A sum of squares for the Hubbard model on two triangles that share a side

The operator cᵢσ removes an electron of spin σ, with nᵢσ = c†ᵢσcᵢσ and nᵢ = nᵢ↑ + nᵢ↓. Summing over both spins, over all sites and over the bonds 1–2, 1–3, 2–3, 2–4, 3–4, H = −Σ t(c†ᵢσcⱼσ + h.c.) + Σ U nᵢ↑nᵢ↓. There are N particles. Enclose the lowest eigenvalue E₀ for
  (a) t = 1 on 1–2, 3–4 and 2 elsewhere; U = 3; N = 2
  (b) t = 3; U = 2; N = 3

Bounds are rounded outwards (lower ones down, upper ones up). Unless stated otherwise, percentages come from the rounded numbers as printed.

(a) The aim is to write the energy as a constant plus squares A†A, whose means cannot be negative. H is unchanged by complex conjugation, ↑ ↔ ↓ and the site permutation (1 4)(2 3). Average the ground state over the group that these generate, and write ≃ between operators that then have equal means. Then H ≃ −8c†₁↑c₂↑ − 16c†₁↑c₃↑ − 8c†₂↑c₃↑ + 6n₁↑n₁↓ + 6n₂↑n₂↓. Take
  A₁ = 3n₂↓ − 3c†₂↓c₃↓ + 2n₂↑n₂↓
    A₁†A₁ = 9n₂↓ + 9n₃↓ + 16n₂↑n₂↓ − 9n₂↓n₃↓ − (9c†₂↓c₃↓ + 6n₂↑c†₂↓c₃↓ + h.c.) ≃ 18n₂↑ − 18c†₂↑c₃↑ + 16n₂↑n₂↓ − 9n₂↑n₃↑ − 12n₂↑c†₂↓c₃↓
  A₂ = 4 − 3n₁↑ − n₁↓ − 8n₂↑ − 2n₂↓ − 2n₃↓ + 7n₄↑ − n₄↓ + 8c†₂↑c₄↑ − 8c†₄↑c₂↑ (a G condition, as squares of one-body operators are called)
    A₂†A₂ = 16 − 15n₁↑ − 7n₁↓ + 64n₂↑ − 12n₂↓ − 12n₃↓ + 169n₄↑ − 7n₄↓ + 6n₁↑n₁↓ + 48n₁↑n₂↑ + 12n₁↑n₂↓ + 12n₁↑n₃↓ − 42n₁↑n₄↑ + 6n₁↑n₄↓ + 16n₁↓n₂↑ + 4n₁↓n₂↓ + 4n₁↓n₃↓ − 14n₁↓n₄↑ + 2n₁↓n₄↓ + 32n₂↑n₂↓ + 32n₂↑n₃↓ − 240n₂↑n₄↑ + 16n₂↑n₄↓ + 8n₂↓n₃↓ − 28n₂↓n₄↑ + 4n₂↓n₄↓ − 28n₃↓n₄↑ + 4n₃↓n₄↓ − 14n₄↑n₄↓ − (120c†₂↑c₄↑ + h.c.) ≃ 16 + 140n₁↑ + 40n₂↑ − 240c†₁↑c₃↑ − 8n₁↑n₁↓ + 56n₁↑n₂↑ − 232n₁↑n₃↑ − 40n₁↑n₄↑ − 8n₁↑n₄↓ + 32n₂↑n₂↓ + 8n₂↑n₃↑ + 32n₂↑n₃↓
  A₃ = 5n₃↓ − 6c†₃↓c₄↓ (a G condition)
    A₃†A₃ = 25n₃↓ + 36n₄↓ − 36n₃↓n₄↓ − (30c†₃↓c₄↓ + h.c.) ≃ 36n₁↑ + 25n₂↑ − 60c†₁↑c₂↑ − 36n₁↑n₂↑
  A₄ = 4c†₃↑c₂↓ − 3c†₃↑c₃↓ (a G condition)
    A₄†A₄ = 16n₂↓ + 9n₃↓ − 16n₂↓n₃↑ − 9n₃↑n₃↓ − (12c†₂↓c₃↓ − 12n₃↑c†₂↓c₃↓ + h.c.) ≃ 25n₂↑ − 24c†₂↑c₃↑ − 9n₂↑n₂↓ − 16n₂↑n₃↓ + 24n₂↑c†₂↓c₃↓
  (Σn − 2) ≃ −2 + 4n₁↑ + 4n₂↑, whose mean is 0
Let W = 4A₁†A₁ + A₂†A₂ + 2A₃†A₃ + 2A₄†A₄ − 53(Σn − 2), and compare it with the energy term by term:
operator | coefficient in W | in 15H
c†₁↑c₂↑ | 2·(−60) = −120 | −120
c†₁↑c₃↑ | −240 | −240
c†₂↑c₃↑ | 4·(−18) + 2·(−24) = −120 | −120
n₁↑n₁↓ | −8 | 90
n₂↑n₂↓ | 4·16 + 32 + 2·(−9) = 78 | 90
n₂↑ | 4·18 + 40 + 2·25 + 2·25 − 53·4 = 0 | 0
n₂↑n₃↑ | 4·(−9) + 8 = −28 | 0
n₂↑c†₂↓c₃↓ | 4·(−12) + 2·24 = 0 | 0
n₁↑ | 140 + 2·36 − 53·4 = 0 | 0
n₁↑n₂↑ | 56 + 2·(−36) = −16 | 0
n₁↑n₄↑ | −40 | 0
n₁↑n₄↓ | −8 | 0
n₁↑n₃↑ | −232 | 0
n₂↑n₃↓ | 32 + 2·(−16) = 0 | 0
1 | 16 − 53·(−2) = 122 | 0
So 15H ≃ W − 122 + 98n₁↑n₁↓ + 16n₁↑n₂↑ + 232n₁↑n₃↑ + 40n₁↑n₄↑ + 8n₁↑n₄↓ + 12n₂↑n₂↓ + 28n₂↑n₃↑. As ⟨W⟩ ≥ 0 and products of n's have means in [0, 1] and the other terms in [−½, ½], E₀ ≥ −122/15 ≥ −8.1334.

For an upper bound, fill the orbital (3, 4, 4, 3) with both spins. Then γᵢⱼ = ⟨c†ᵢcⱼ⟩ for one spin is the sum of vᵢvⱼ/|v|² over the orbitals v, so γ₁₁ = γ₄₄ = 9/50, γ₂₂ = γ₃₃ = γ₂₃ = 8/25, γ₁₂ = γ₁₃ = γ₂₄ = γ₃₄ = 6/25. By Wick's theorem, ⟨nᵢnⱼ⟩ = γᵢᵢγⱼⱼ − γᵢⱼ², without the last term for opposite spins, so ⟨n₁↑n₁↓⟩ = ⟨n₄↑n₄↓⟩ = 81/2500, ⟨n₂↑n₂↓⟩ = ⟨n₃↑n₃↓⟩ = 64/625. This gives −24·(6/25) − 8·(8/25) = −208/25 from the hopping and 6·(81/2500) + 6·(64/625) = 1011/1250 from the interaction. So ⟨H⟩ = −7.5112.

Hence −8.1334 ≤ E₀ ≤ −7.5112, a gap of 7.5% of the energy that the trial state gains by hopping (8.32). Numerically (uncertified) E₀ ≈ −7.6467, so the lower bound has 78% of the slack. Of the unrounded lower bound's slack in the ground state, in shares rounded to add up, the squares in turn hold 8%, 37%, 8%, 4%, and the leftover terms 43%.

(b) H is unchanged by complex conjugation, ↑ ↔ ↓ and the site permutations (1 4) and (2 3). Average the ground state over the group that these generate, and write ≃ between operators that then have equal means. Then H ≃ −48c†₁↑c₂↑ − 12c†₂↑c₃↑ + 4n₁↑n₁↓ + 4n₂↑n₂↓. Take
  A₁ = 6c₁↑ − 9c₃↑ + 6c₄↑ − n₃↓c₃↑
    A₁†A₁ = 36n₁↑ + 81n₃↑ + 36n₄↑ + 19n₃↑n₃↓ − (54c†₁↑c₃↑ − 36c†₁↑c₄↑ + 54c†₃↑c₄↑ + 6n₃↓c†₁↑c₃↑ + 6n₃↓c†₃↑c₄↑ + h.c.) ≃ 72n₁↑ + 81n₂↑ − 216c†₁↑c₂↑ + 72c†₁↑c₄↑ + 19n₂↑n₂↓ − 24n₂↑c†₁↓c₂↓
  A₂ = 6c†₁↑ + 7c†₂↑ + 8c†₃↑ + 6c†₄↑ − n₂↓c†₂↑
    A₂†A₂ = 185 − 36n₁↑ − 49n₂↑ − 13n₂↓ − 64n₃↑ − 36n₄↑ + 13n₂↑n₂↓ − (42c†₁↑c₂↑ + 48c†₁↑c₃↑ + 36c†₁↑c₄↑ + 56c†₂↑c₃↑ + 42c†₂↑c₄↑ + 48c†₃↑c₄↑ − 6n₂↓c†₁↑c₂↑ − 8n₂↓c†₂↑c₃↑ − 6n₂↓c†₂↑c₄↑ + h.c.) ≃ 185 − 72n₁↑ − 126n₂↑ − 360c†₁↑c₂↑ − 72c†₁↑c₄↑ − 112c†₂↑c₃↑ + 13n₂↑n₂↓ + 24n₂↑c†₁↓c₂↓ + 16n₂↑c†₂↓c₃↓
  A₃ = n₂↓ − n₃↓ − 2c†₂↓c₃↓ + 2c†₃↓c₂↓ − n₃↑n₃↓
    A₃†A₃ = 5n₂↓ + 5n₃↓ − 10n₂↓n₃↓ + 3n₃↑n₃↓ − 2n₂↓n₃↑n₃↓ − (4c†₂↓c₃↓ + 2n₃↑c†₂↓c₃↓ + h.c.) ≃ 10n₂↑ − 8c†₂↑c₃↑ + 3n₂↑n₂↓ − 10n₂↑n₃↑ − 4n₂↑c†₂↓c₃↓ − 2n₂↑n₂↓n₃↑
Let W = A₁†A₁ + A₂†A₂ + 4A₃†A₃:
operator | in W | in 12H
c†₁↑c₂↑ | −216 − 360 = −576 | −576
c†₂↑c₃↑ | −112 + 4·(−8) = −144 | −144
n₁↑n₁↓ | 0 | 48
n₂↑n₂↓ | 19 + 13 + 4·3 = 44 | 48
n₁↑ | 72 − 72 = 0 | 0
c†₁↑c₄↑ | 72 − 72 = 0 | 0
n₂↑c†₁↓c₂↓ | −24 + 24 = 0 | 0
n₂↑ | 81 − 126 + 4·10 = −5 | 0
n₂↑c†₂↓c₃↓ | 16 + 4·(−4) = 0 | 0
n₂↑n₃↑ | 4·(−10) = −40 | 0
n₂↑n₂↓n₃↑ | 4·(−2) = −8 | 0
1 | 185 | 0
So 12H ≃ W − 185 + 5n₂↑ + 48n₁↑n₁↓ + 4n₂↑n₂↓ + 40n₂↑n₃↑ + 8n₂↑n₂↓n₃↑. Thus E₀ ≥ −185/12 ≥ −15.4167.

For an upper bound, take the product (unnormalized; a ket lists its sites' occupations 0, ↑, ↓ or 2, and its own creation operators stand in the order of those sites, ↑ before ↓):
  |↑⟩ on site 1
  6|200⟩ + 7|↑↓0⟩ + 7|↑0↓⟩ − 7|↓↑0⟩ − 7|↓0↑⟩ + 6|020⟩ + 7|0↑↓⟩ − 7|0↓↑⟩ + 6|002⟩ on sites 2, 3 and 4, with ⟨c†₂↑c₃↑⟩ = ⟨c†₂↓c₃↓⟩ = ⟨c†₂↑c₄↑⟩ = ⟨c†₂↓c₄↓⟩ = ⟨c†₃↑c₄↑⟩ = ⟨c†₃↓c₄↓⟩ = 133/402, ⟨n₂↑n₂↓⟩ = ⟨n₃↑n₃↓⟩ = ⟨n₄↑n₄↓⟩ = 6/67
The blocks are created one after another. Between two of them, hopping has mean 0, and densities are independent. This gives −36·(133/402) = −798/67 from the hopping and 6·(6/67) = 36/67 from the interaction. So ⟨H⟩ = −762/67 ≤ −11.3731.

Hence −15.4167 ≤ E₀ ≤ −11.3731, a gap of 34% of the energy that the trial state gains by hopping (11.910). Numerically E₀ ≈ −14.5181, so the upper bound has 78% of the slack. The squares hold 1%, 13%, 19%, and the leftover terms 67%.